Stretching zero-point energy of HCaCl

Consider the 2 bonds of HCaCl, leaving out all other motion: 1 is Ca–Cl (2.481 Å, a = 1.26 Å⁻¹); 2 is Ca–H (2.019 Å, a = 1.03 Å⁻¹). With Δrᵢ a bond's extension and aᵢ its Morse parameter, let xᵢ = aᵢΔrᵢ ∈ ℝ, pᵢ = −i∂/∂xᵢ and yᵢ = 1 − exp(−xᵢ). Wilson's kinetic matrix and B3LYP/def2-TZVPP force constants, rounded and without couplings under 0.4%, give symmetric matrices g and f. In cm⁻¹, H = p·gp + y·fy, with

p·gp = 1.44p₁² + 18.2p₂² − 0.97p₁p₂,
y·fy = 22300y₁² + 23900y₂² + 3900y₁y₂.

Bound its lowest eigenvalue E. All claims are about this model, not about experiment.

Bounds, including any figure marked "at least" or "at most", are rounded outwards (lower ones down, upper ones up); within lower bounds, ε and d·η/2 are rounded up, and the bonds' energies down, while the full N is shrunk slightly. The percentages below come from the printed numbers.

Uncoupled, each bond would be a Morse oscillator with energy √(gᵢᵢfᵢᵢ) − gᵢᵢ/4, in all 178.838 + 654.980 = 833.818. Since |2gᵢⱼpᵢpⱼ| ≤ ε(gᵢᵢpᵢ² + gⱼⱼpⱼ²) for ε = |gᵢⱼ|/√(gᵢᵢgⱼⱼ), and likewise for f, paying for the cross terms leaves the shares (0.905, 0.905) of the gᵢᵢ and (0.915, 0.915) of the fᵢᵢ. So E ≥ 162.74 + 596.04 = 758.78, and with one quantum in bond 1 the next level is at least 1082.31.

Completing a square with any vector field F(x) gives p·gp ≥ div F − F·g⁻¹F. Take F = N(y − η) for a matrix N with diagonal d, so that div F = Σdᵢ(1 − yᵢ), and put η = f⁻¹d/2. What remains is a quadratic form, and

E ≥ tr N − d·η/2 whenever f − Nᵀg⁻¹N ⪰ 0.

For N = diag(176.7, 655.1) that matrix has the pivots 421, 0.148, and E ≥ 831.8 − 4.67. The choice N = √(gf) makes the matrix vanish. Its trace is half the sum of the harmonic frequencies 356.1, 1316.8, which before their rounding is at least 836.4625. It has d = (177.41, 659.05) and η = (0.00279, 0.0136), whose unrounded values give d·η/2 ≤ 4.7160. A rounded version that passes the test exactly is N = [177.41, −10.5; 29.5, 659.04], which gives 831.734.

From above, take the product of exp(−bᵢ(1 − mᵢ)xᵢ + bᵢyᵢ), with b = (124.4, 36.24) and means ⟨y⟩ = m = (0.00283, 0.0136). Its energy is 414.61 (kinetic) + 414.64 (variances) + 4.75 (m·fm). Ritz's method multiplies it by polynomials in y. Each distance below is to the best opposite bound, 831.751174 or 831.751223, relative to the anharmonic correction 4.7160.

method | bound | distance | time
N diagonal | ≥ 827.13 | 98% | 20 ms
N full (4 entries) | ≥ 831.7465 | 0.10% | 3 ms
degree 0 (1 function) | ≤ 834.1 | 50% | 10 ms
degree 2 (6 functions) | ≤ 831.780 | 0.61% | 10 ms
degree 4 (15 functions) | ≤ 831.75152 | 0.0073% | 10 ms
degree 6 (28 functions) | ≤ 831.751223 | 0.0010% | 10 ms

Temple's inequality, with the variance 0.01198 at degree 6 and the next level's bound 1082.31, gives E ≥ 831.751174. That beats the full N. So 831.751174 ≤ E ≤ 831.751223 for HCaCl, and the uncoupled value is too high by at least 2.0.

Relative to the diagonal, bonds 1 and 2 are coupled by −0.095 in g and 0.084 in f, and their y's have correlation −0.074 in the Ritz state. Ignoring it costs at most 4.7 from below (N diagonal) and at most 2.4 from above (a product).

For other masses, recalculate the full N, and the Ritz value at degree 6 with b and m adapted to the new g. A deuteron on bond 2 makes g₂₂ = 9.33 and 645.8109 ≤ E ≤ 645.8170.

Gaps and ratios use the printed bounds unless stated. Intermediate decimals and uncertified values are each rounded from full precision. The final lower bound is from Temple's inequality. The rounded N that is printed proves less.